Bounds on the spin states of a linear bridge between formally t₂g² and t₂g⁴ ions

The cluster has eight orbitals and 10 electrons, with model parameters in eV:
- ion A: orbitals xz, yz and xy at ε = −2.4, with yz raised by 0.3; U = 4, J = 0.6
- ligand L: orbitals x and y at ε = −6; U = 3, J = 0.6
- ion B: orbitals xz, yz and xy at ε = −10.3, with yz raised by 0.3; U = 4, J = 0.6
Each atom has Σ εᵢnᵢ + U Σ nᵢ↑nᵢ↓, plus Kanamori's (U − 5J/2)nᵢnⱼ − 2J Sᵢ·Sⱼ + J(c†ᵢ↑c†ᵢ↓cⱼ↓cⱼ↑ + h.c.) for each pair of its orbitals. The hopping −t Σσ (c†ᵢσ cⱼσ + h.c.) has t = 0.6 for A(xz)–L(x), A(yz)–L(y), B(xz)–L(x) and B(yz)–L(y).

E(S) is this finite model's lowest energy with total spin S, measured from −39.3 eV, the rounded minimum without hopping. Which spin is lowest, and how much of the Hilbert space does a proof need?

Bounds are rounded outwards (lower ones down, upper ones up, after a tiny safety margin that can shift even round values). Unless stated otherwise, differences and percentages come from the printed numbers.

Write n(s) for an atom with n electrons and spin s. The atomic multiplets used below are
- A: 1(1/2) at −2.4; 2(1) at −2.6 and −2.3; 2(0) at −1.4; 3(3/2) at −0.3; 3(1/2) at 1.429 and 1.5
- L: 2(1) at −10.8; 3(1/2) at −12; 4(0) at −12
- B: 4(1) at −24.7; 4(0) at −23.639 and −23.5; 5(1/2) at −23.2 and −22.9

Sort the states of spin S into classes by the multiplet on each atom. If a state's parts have lengths xₖ, then ⟨H⟩ ≥ Σ fₖxₖ² − 2Σ τₖₗxₖxₗ, where fₖ is class k's atomic energy and τₖₗ, for l < k, is the norm of the hopping between two classes. So this comparison matrix's lowest eigenvalue bounds E(S) from below. H also conserves the parity of the electron count in each of {A(xz), L(x), B(xz)}, {A(yz), L(y), B(yz)}, A(xy) and B(xy), so each parity sector can have its own matrix, and E(S) is at least the least of their bounds. Numerically a lowest state lies in (even, odd, odd, even) for S = 0, 1 and 2. There the matrix has 128 classes for S = 0, 148 classes for S = 1 and 50 classes for S = 2, of which the table lists the main ones.

class | A L B | f | τ to earlier rows, S = 0 | τ to earlier rows, S = 1 | τ to earlier rows, S = 2 | x² at the bound, S = 0 | true weight
1 | 2(1) 4(0) 4(1) | 0 | – | – | – | 0.716 | 0.731
2 | 2(0) 4(0) 4(1) | 1.2 | no such state | – | no such state | – | –
3 | 2(1) 4(0) 4(0) | 1.2 | no such state | – | no such state | – | –
4 | 2(1) 4(0) 4(0) | 1.361 | no such state | – | no such state | – | –
5 | 2(1) 3(1/2) 5(1/2) | 1.5 | 0.600 to 1 | 0.600 to 1, 0.600 to 3 | 0.600 to 1 | 0.114 | 0.110
6 | 1(1/2) 4(0) 5(1/2) | 1.7 | 0.735 to 5 | 0.735 to 5 | no such state | 0.021 | 0.018
7 | 2(1) 3(1/2) 5(1/2) | −2.6 − 12 − 22.9 + 39.3 = 1.8 | 0.600 to 1 | 0.600 to 1, 0.600 to 3 | 0.600 to 1 | 0.051 | 0.052
8 | 2(1) 3(1/2) 5(1/2) | −2.3 − 12 − 23.2 + 39.3 = 1.8 | 0.735 to 6 | 0.754 to 4, 0.735 to 6 | – | 0.007 | 0.004
9 | 3(3/2) 3(1/2) 4(1) | 2.3 | 0.693 to 1 | 0.693 to 1 | 0.693 to 1 | 0.048 | 0.048
10 | 2(0) 3(1/2) 5(1/2) | 2.7 | 0.424 to 6 | 0.600 to 2, 0.424 to 6 | no such state | 0.001 | 0.0006
11 | 3(3/2) 3(1/2) 4(0) | 3.5 | no such state | 0.693 to 3 | – | – | –
12 | 3(1/2) 3(1/2) 4(1) | 4.029 | 0.510 to 1 | 0.510 to 1, 0.510 to 2 | 0.510 to 1 | 0.011 | 0.011
13 | 3(1/2) 3(1/2) 4(1) | 4.1 | 0.490 to 1 | 0.490 to 1, 0.849 to 2 | 0.490 to 1 | 0.011 | 0.010
14 | 3(3/2) 2(1) 5(1/2) | 5 | 0.693 to 5, 0.693 to 8, 0.600 to 9 | 0.693 to 5, 0.693 to 8, 0.600 to 9, 0.520 to 11 | 0.548 to 5, 0.548 to 8, 0.600 to 9, 0.520 to 11 | 0.006 | 0.005
the rest | … | … | … | … | … | 0.014 | 0.010

With their entries unrounded, the whole matrices' lowest eigenvalues are at least −0.7215, −0.9196 and −0.6945. Next, keep all states below a cut in f. Alone they give an upper bound. Keeping their coupling to the rest, whose own block is replaced by floors from its comparison matrix, gives a lower bound. For S = 0 the cuts keep 9, 65, 219, 433 and 749 of 1176 states. The last row is a verified diagonalization, and the others took 34 s in all.

method | E(0) | E(1) | E(2)
classes by charge alone | ≥ −1.133 | ≥ −1.132 | ≥ −0.844
classes by multiplet | ≥ −1.095 | ≥ −1.682 | ≥ −1.048
classes by multiplet and parity | ≥ −0.722 | ≥ −0.920 | ≥ −0.695
cut at 1 eV | [−0.722, 0.001] | [−0.920, 0.001] | [−0.695, 0.001]
cut at 3 eV | [−0.722, −0.529] | [−0.812, −0.522] | [−0.695, −0.506]
cut at 6 eV | [−0.722, −0.653] | [−0.719, −0.643] | [−0.683, −0.622]
cut at 10 eV | [−0.710, −0.695] | [−0.700, −0.685] | [−0.672, −0.659]
cut at 16 eV | [−0.707, −0.705] | [−0.697, −0.695] | [−0.669, −0.668]
all states | [−0.7067, −0.7066] | [−0.6961, −0.6960] | [−0.6690, −0.6689]

For S = 0 the multiplet bound in the sector shown misses the last row's upper end by 0.0149 eV, or 2.1% of |E(0)|, which measures the gain from hopping. Making the true state's couplings between classes all negative accounts for 59% of the unrounded slack; that part is interference around loops of classes. Finer classes needn't help: for S = 1 and 2, splitting the charge classes by multiplet lowers the bound. The ground state is a singlet, as the same diagonalization puts the spins not shown at or above 1.62 eV, and the triplet is 10.5 to 10.7 meV higher. Given its upper bound, the rows down to the cut at 10 eV already exclude the other spins shown. Comparing the bounds by multiplet and parity with each other would wrongly favour S = 1. Successive intervals from S = 0 are in the ratio 1 : 2.56, where a Heisenberg coupling gives 1 : 2 and pure double exchange gives equal ones.

With every hopping scaled, the bound by multiplet and parity and a Lanczos vector give these brackets.

factor | E(0) | E(1) | E(2) | width/|E(0)|
0.25 | [−0.04895, −0.04891] | [−0.0501, −0.0488] | [−0.04883, −0.04869] | 0.082%
0.5 | [−0.19123, −0.19060] | [−0.208, −0.189] | [−0.1894, −0.1874] | 0.33%
1.5 | [−1.553, −1.463] | [−2.144, −1.442] | [−1.434, −1.330] | 6.2%
2 | [−2.661, −2.394] | [−3.682, −2.391] | [−2.362, −2.108] | 11%